23 + 12 unequal charges on the sphere S² with the long-range repulsion −r

35 classical particles lie on the unit sphere in ℝ³: 23 of kind A with charge q = 1 and 12 of kind B with charge q = 3. A pair at chord distance r has the energy qq′ times −r. Enclose the lowest total energy E₀.

Bounds are rounded outwards (lower ones down, upper ones up). Unless stated otherwise, gaps come from the printed bounds, and shares of the gap are rounded so that they add up.

With t = x·y = 1 − r²/2, two unit charges have f(t) = −(2 − 2t)^(1/2). The zonal polynomials of S² are P₁ = t, P₂ = (3t² − 1)/2, P₃ = (5t³ − 3t)/2, P₄ = (35t⁴ − 30t² + 3)/8, … By the addition theorem, Σ_ij z_i z_j P_k(t_ij) ≥ 0 for any weights z.

First take z = q. Then any h = Σ c_k P_k ≤ f with c₁, c₂, … ≥ 0 gives E₀ ≥ [3481c₀ − 131h(1)]/2, as Σq = 59 and Σq² = 131. That is the Delsarte–Yudin problem for M = 3481/131 ≈ 26.573 equal particles. If their low multipoles vanished, a particle's partners would have Σ t^j = M⟨t^j⟩ − 1, with the uniform average ⟨t^j⟩, that is −1, 7.8575, −1, 4.3145, −1, 2.7961, … The best h of degree m touches f at the nodes t of their Gauss or Radau rule, with weights w, and proves 65.5 Σ w f. The table skips some m, and uses the unrounded t and w.
m | t (w) | f(t) | lower bound
1 | −0.039 (25.57) | −1.442 | −2415
2 | −1 (6.36), 0.279 (19.21) | −2.000, −1.201 | −2344.4
3 | −0.597 (12.67), 0.509 (12.91) | −1.787, −0.9913 | −2320.9
4 | −1 (2.79), −0.327 (12.92), 0.611 (9.86) | −2.000, −1.629, −0.8823 | −2314.46
5 | −0.789 (6.9), −0.063 (11.12), 0.682 (7.55) | −1.892, −1.458, −0.7973 | −2311.64
8 | −1 (0.65), −0.813 (4.27), −0.370 (7.22), 0.215 (7.84), 0.737 (5.58) | −2.000, −1.904, −1.656, −1.253, −0.7254 | −2310.414

A single h touches f at the same t for all pairs, whatever their charges. Instead give pairs of the kinds a and b their own h_ab = c_ab + Σ G_k[a, b] P_k ≤ f. If the matrices G_k are positive semidefinite, each multipole term T_k = ½ Σ_ij q_i q_j G_k[a_i, a_j] P_k(t_ij) is nonnegative, and E is a constant plus Σ_pairs qq′(f − h_ab) + Σ T_k. A certificate of degree 4, checked in interval arithmetic, is
h_AA = −1.34189 + 0.7846 P₁ + 0.1667 P₂ + 0.0624 P₃ + 0.0221 P₄
h_AB = −1.34221 + 0.7799 P₁ + 0.1607 P₂ + 0.0552 P₃ + 0.0166 P₄
h_BB = −1.34321 + 0.7753 P₁ + 0.155 P₂ + 0.0493 P₃ + 0.0127 P₄
The G_k pass an exact positivity test, with determinants 5.6×10⁻⁵, 1.4×10⁻⁵, 2.9×10⁻⁵, 5.1×10⁻⁶. The constant is qq′c_ab for each pair, less ½q² Σ_k G_k[a, a] for each particle:
E₀ ≥ 253 × (−1.34189) + 828 × (−1.34221) + 594 × (−1.34321) − 11.5 × 1.0358 − 54 × 0.9923 = −2314.21069.

Semidefinite programs give the best certificates. The middle columns are the dual optimum's nearest shell with at least 0.05 partners, as t (partners), and are uncertified.
degree | A around A | A around B | B around B | lower bound | seconds
1 | 0.005 (22) | −0.031 (23) | −0.069 (11) | −2415 | 0.08
2 | 0.339 (17.33) | 0.289 (16.73) | 0.237 (8.47) | −2344.1 | 0.1
4 | 0.693 (10.38) | 0.62 (7.43) | 0.546 (4.95) | −2314.15 | 0.2
7 | 0.848 (6.24) | 0.734 (3.21) | 0.634 (4.09) | −2309.878 | 0.3
10 | 0.876 (5.11) | 0.762 (1.82) | 0.64 (4.48) | −2309.6050 | 0.5
16 | 0.883 (4.94) | 0.761 (1.35) | 0.648 (4.53) | −2309.5637 | 0.9
24 | 0.884 (4.84) | 0.762 (1.38) | 0.647 (4.51) | −2309.5620 | 1.5

The best of 800 numerical descents (point group C1) has its nearest pairs in these ranges (up to four in a row).
pairs | t (partners) | energy of all such pairs
A around A | 0.91 to −0.72 (21.13), −0.78 to −0.92 (0.78), −1 (0.09) | −285.5268
A around B | 0.81 to 0.73 (2.17), 0.55 to −1 (20.83) | −1237.5186
B around B | 0.67 to 0.59 (4), 0.28 (0.17), 0.21 to 0.18 (0.33), 0.09 to −0.23 (3.83) | −786.4684
So −2309.5620 ≤ E₀ ≤ −2309.5138. Relative to the correlation energy (the 76.18 saved over random positions), the gap is 1.2% with a single h of degree 8, and with matrices 138% at degree 1, 45% at 2, 6.1% at 4, 0.48% at 7, 0.12% at 10, 0.066% at 16 and 0.063% at 24.

From unrounded values, the last gap comes from f − h on AA pairs (16%), f − h on BB pairs (15%), f − h on AB pairs (12%), T₃ (11%) and other terms, each no larger (46% in all). In the degree-24 certificate, the top eigenvectors of G₁, G₂, …, times the charges, weight a B 2.98, 2.86, 2.63, 2.27, 1.76, 1.18 times as much as an A, against the charge ratio 3.